Does a four-body molecule of mass ratio 18 lie below its two atoms?

In the 3D continuum and in atomic units, two particles of mass 18 and charge 1 and two of mass 1 and charge −1 interact by Coulomb forces alone. No exchange symmetry is imposed. Bound E, the bottom of the spectrum at zero total momentum.

Final and intermediate bounds are rounded outwards (lower ones down, upper ones up), with their coefficients rounded in the safe direction. Gaps come from the printed bounds.

1. Hylleraas and Ore's state. Call the positive particles 3 and 4, a distance R apart. Take ψ = φ + χ, with φ = exp(−(2r₁₃ + r₁₄ + 2r₂₄ + r₂₃)/2) and χ the same with 1 and 2 swapped. ψ is also unchanged by swapping 3 with 4, or (1, 2) with (3, 4). So the two repulsions, the four attractions and the four ⟨p²⟩ are each equal, and χ² counts as φ². At fixed R the integrals over 1 and 2 factor into convolutions, here divided by 4π.
For φ², in units of 2/27, e^(−2r) with e^(−r) gives f = −(8/R − 6)e^(−R) + (8/R + 3)e^(−2R). A factor 1/r on the first gives g = −(3/R − 9/2)e^(−R) + (3/R)e^(−2R) and one on the second gives h = (6/R)e^(−R) − (6/R + 9/2)e^(−2R).
The norm is ∫f²R² = 155/96, each repulsion is ∫f²R = −103/16 + 64·ln(9/8) ≈ 1.10061, and the attractions are ∫fgR² = 29/16 and ∫fhR² = 77/64. By parts, each p² gives (2∫fgR² + ∫fhR²)/2 = 309/128.
For φχ, in units of 1/54, e^(−3r/2) with e^(−3r/2) gives f = (4 + 6R + 3R²)e^(−3R/2). A factor 1/r on the first gives g = (6 + 9R)e^(−3R/2).
The norm is ∫f²R² = 176/9, each repulsion is ∫f²R = 400/27, and the attractions are ∫fgR² = 56/3. With θ the angle at 1, ∇₁φ·∇₁χ = (1 + (5/4)·cos θ)φχ, and by parts 1 + cos θ averages like 4/(3r₁₃). So each p² gives (5/3)∫fgR² − (1/4)∫f²R² = 236/9.
Adding them with the weights 1 and (1/4)², the squared ratio of their units, ⟨pᵢ²⟩ ≤ 1.42871 for all four, and the four attractions less the two repulsions are at least 2.34236. As Σ 1/(2mᵢ) = 19/18, the best dilation gives E ≤ −2.34236²/(4·(19/18)·1.42871) ≤ −0.9095. Two separate atoms do better: E ≤ −18/19 ≤ −0.9473.

2. Equal shares. Drop the repulsions, and let each particle split its kinetic energy equally among its attractive pairs. Each of the 4 pairs is a hydrogen atom, ak² − 1/r ≥ −1/(4a), where k is conjugate to r and a = 1/72 + 1/4 = 19/72. So E ≥ −4/(4·(19/72)) = −72/19 ≥ −3.7895.

3. Tuned shares. Write the momenta as Q/2 + uᵢ for the positive particles and −Q/2 + vⱼ for the negative ones, where Σ uᵢ = Σ vⱼ = 0. Let S = Σ uᵢ² and S′ = Σ vⱼ². The commutators of rᵢⱼ with uᵢ, −vⱼ and Q are 1/2, 1/2 and 1 times the canonical one. The kinetic energy is S/36 + S′/2 + 19Q²/72. Since (1/2)·0.208 + (1/2)·0.884 + 0.454 = 1, k = 0.208uᵢ − 0.884vⱼ + 0.454Q is conjugate to rᵢⱼ, and Σ k² ≤ 0.086528S + 1.5630S′ + 0.82447Q². With a = 0.319, aΣ k² is at most the kinetic energy, term by term, so E ≥ −4/(4·0.319) = −1000/319 ≥ −3.1348.

4. Onsager's argument. Split 1/r = w + s with s = δ/(e^(δr) − 1). At wavenumber cδ, w's Fourier transform is proportional to 1/c² − Σ 2n/(n² + c²)², which is positive (Mathieu). So Σ qᵢqⱼw ≥ 0 with i = j included, and w(0) = δ/2. The w terms of all pairs are at least −(2 + 2)δ/4. Of the s terms keep only the attractions, with the last step's a and Hulthén's ak² − s ≥ −(1 − aδ)²/(4a):
E ≥ −4(1 − 0.319δ)²/(4·0.319) − δ ≥ −3.1348 + δ − 0.319δ². At δ = 1.6, E ≥ −2.3515.

Result: −2.3515 ≤ E ≤ −0.9473. Relative to the binding of two separate atoms, 18/19, the gaps are 300% (equal shares), 231% (tuned shares) and 148% (Onsager). Two separate atoms of reduced mass 18/19 have the energy −18/19. With exponents in the ratio 2 : 1 the trial state stays above that, so it proves no binding, and says nothing against it either. Both energies scale with the reduced mass, so that holds at every mass ratio.